The dipole moment μ_z of HNS from density matrices under an energy cap

HNS lies in the yz plane, with z pointing from N to S and H on the +y side. It has N–H = 1.04 Å, N–S = 1.58 Å and ∠HNS = 109°. Ĥ is the Coulomb Hamiltonian of 10 electrons (14 more are frozen) in 8 orbitals: 7a′² 8a′² 9a′² 2a″² 10a′² of Hartree–Fock (RHF) in cc-pVDZ, and the 3 virtual combinations closest to the STO-3G space. Its rounded integrals define a finite-basis problem, not the continuum one. Energies are in mEh, with totals counted from E(RHF) = −452.482 Eh. The Fock levels are 7a′ −855 (54% on S), 8a′ −630 (49% on N), 9a′ −531 (61% on N), 2a″ −464 (51% on S), 10a′ −348 (80% on S), 3a″ 95 (51% on N), 11a′ 449 (54% on S) and 12a′ 550 (52% on H). Percentages are uncertified weights of orbitals on atoms and, below, of vectors in excitations i → a of the RHF determinant (only the largest are listed).

ψ is the lowest of 616 ¹A′ states (in Cs), and A is the dipole moment μ_z, Σqz over all charges q, about the centre of nuclear charge (in D). Operators are projected on these states. Enclose ⟨A⟩ in ψ by semidefinite programs over the 616 elements of the one- and two-electron density matrices, given the electron number N, the spin S and an upper bound U on the energy. Bounds are rounded outwards. Widths are taken from the printed bounds; other table entries, intermediate steps and diagnostics use unrounded values.

The one-electron matrix of A has the rounded eigenvalues −5.02, −2.81, −2.29, 0.53, 4.78, 4.8, 6.04, 6.73, and the frozen electrons add −10.05. Filling the unrounded ones from either end with 5 pairs gives A₋ = −19.7 ≤ A ≤ A₊ = 35.8. Shell by shell, RHF gives −10.045 (frozen electrons) + 2×1.156 (7a′) + 2×1.762 (8a′) + 2×2.074 (9a′) + 2×1.335 (2a″) − 2×1.276 (10a′) ≈ 0.06. Every state has ⟨O†O⟩ ≥ 0 for O ~ aa (D), a†a† (Q) and a†a (G), and ⟨O†O + OO†⟩ ≥ 0 for aaa (T1). For O ~ a†a that keep its spin and spatial symmetry, the eigenstate ψ also obeys 16 Brillouin equations ⟨[Ĥ, O]⟩ = 0 (B) and, being the lowest, stability, ⟨[O†, [Ĥ, O]]⟩ ≥ 0 (St). So ⟨A⟩ lies between the extremes of A over all density matrices that pass these tests and have ⟨Ĥ⟩ ≤ U; no gap is needed. With U = −87.83, from full CI, verified dual solutions give these intervals, whose widths are in units of 0.141, the distance from RHF's 0.058 to the uncertified true 0.199:
conditions | largest block | seconds | energy ≥ | ⟨A⟩ | width
D and occupations ≤ 2 | 24 | 1.6 | −5057 | [−19.7, 27.0] | 330
DQ | 24 | 1.6 | −486 | [−5.9, 11.4] | 120
DQG | 40 | 3.7 | −99 | [−1.3, 1.7] | 21
DQG + B | 40 | 3.7 | −99 | [−0.18, 0.66] | 6.0
DQG + T1 | 94 | 14 | −93.3 | [−0.8, 1.3] | 15
DQG + T1 + B | 94 | 12 | −93.3 | [−0.06, 0.52] | 4.1

B removes 72% of the DQG width. It cannot raise the energy bound, since the relaxed set is closed under orbital rotations. T1 takes the distance from that bound to U from 11.17 to 5.47, for which a square-root law predicts a width of 3×√(5.47/11.17) ≈ 2.1; it is 2.1. Keeping occupations between 0 and 2, DQG + B gives [−0.27, 0.71] without D, [−0.8, 1.6] without Q and [−3.1, 9.0] without G.

On states of this N and S, with the squares O†O sorted by O's spin, the DQG certificates read, with rounded multipliers, A + 1.3 ⪰ 0.0668(U − Ĥ) + squares, whose mean in ψ includes 70% from singlet G, 13% from triplet G and 9.7% from singlet Q; and 1.7 − A ⪰ 0.0673(U − Ĥ) + squares, whose mean in ψ includes 70% from singlet G, 13% from triplet G and 9.9% from singlet Q. DQG's extreme one-electron density matrices (uncertified) differ most in:
element | of A | at the minimum | in ψ | at the maximum
2a″–3a″ | 3.53 | −0.092 | 0.024 | 0.138
9a′–11a′ | 2.52 | −0.074 | −0.022 | 0.038
10a′–12a′ | 0.98 | −0.022 | 0.014 | 0.065
8a′–11a′ | 1.84 | −0.020 | 0.022 | 0.061
The minimum has |⟨[Ĥ, O]⟩| = 190 for the rotation of 2a″ into 3a″, and a violated doublet T1 condition, led by a(8a′) a(9a′) a(12a′). The maximum has |⟨[Ĥ, O]⟩| = 180 for the rotation of 2a″ into 3a″, and a violated doublet T1 condition, led by a(7a′) a(9a′) a(11a′).

Looser caps give these intervals, beside the extremes over genuine states under the same cap:
cap U | all ¹A′ states (uncertified) | DQG | DQG + B | DQG + B + St
none | – | [−19.7, 35.8] | [−17.6, 34.8] | [−7.5, 15.4]
0 (RHF) | [−3.9, 4.3] | [−4.2, 4.7] | [−1.4, 2.0] | [−1.4, 2.0]
−83.4 (CISD) | [−0.7, 1.1] | [−1.5, 2.0] | [−0.3, 0.8] | [−0.3, 0.8]
−87.83 (full CI) | [0.151, 0.247] | [−1.3, 1.7] | [−0.18, 0.66] | [−0.18, 0.66]

Under the RHF and CISD caps, DQG + B gives a narrower interval than perfect knowledge of which density matrices belong to states would. With no cap, B and St leave 41% of DQG's interval, and B alone 94%. Every interval contains the RHF value, 0.058, so the direction of the correlation shift is not decided. The sign of ⟨A⟩ is left open.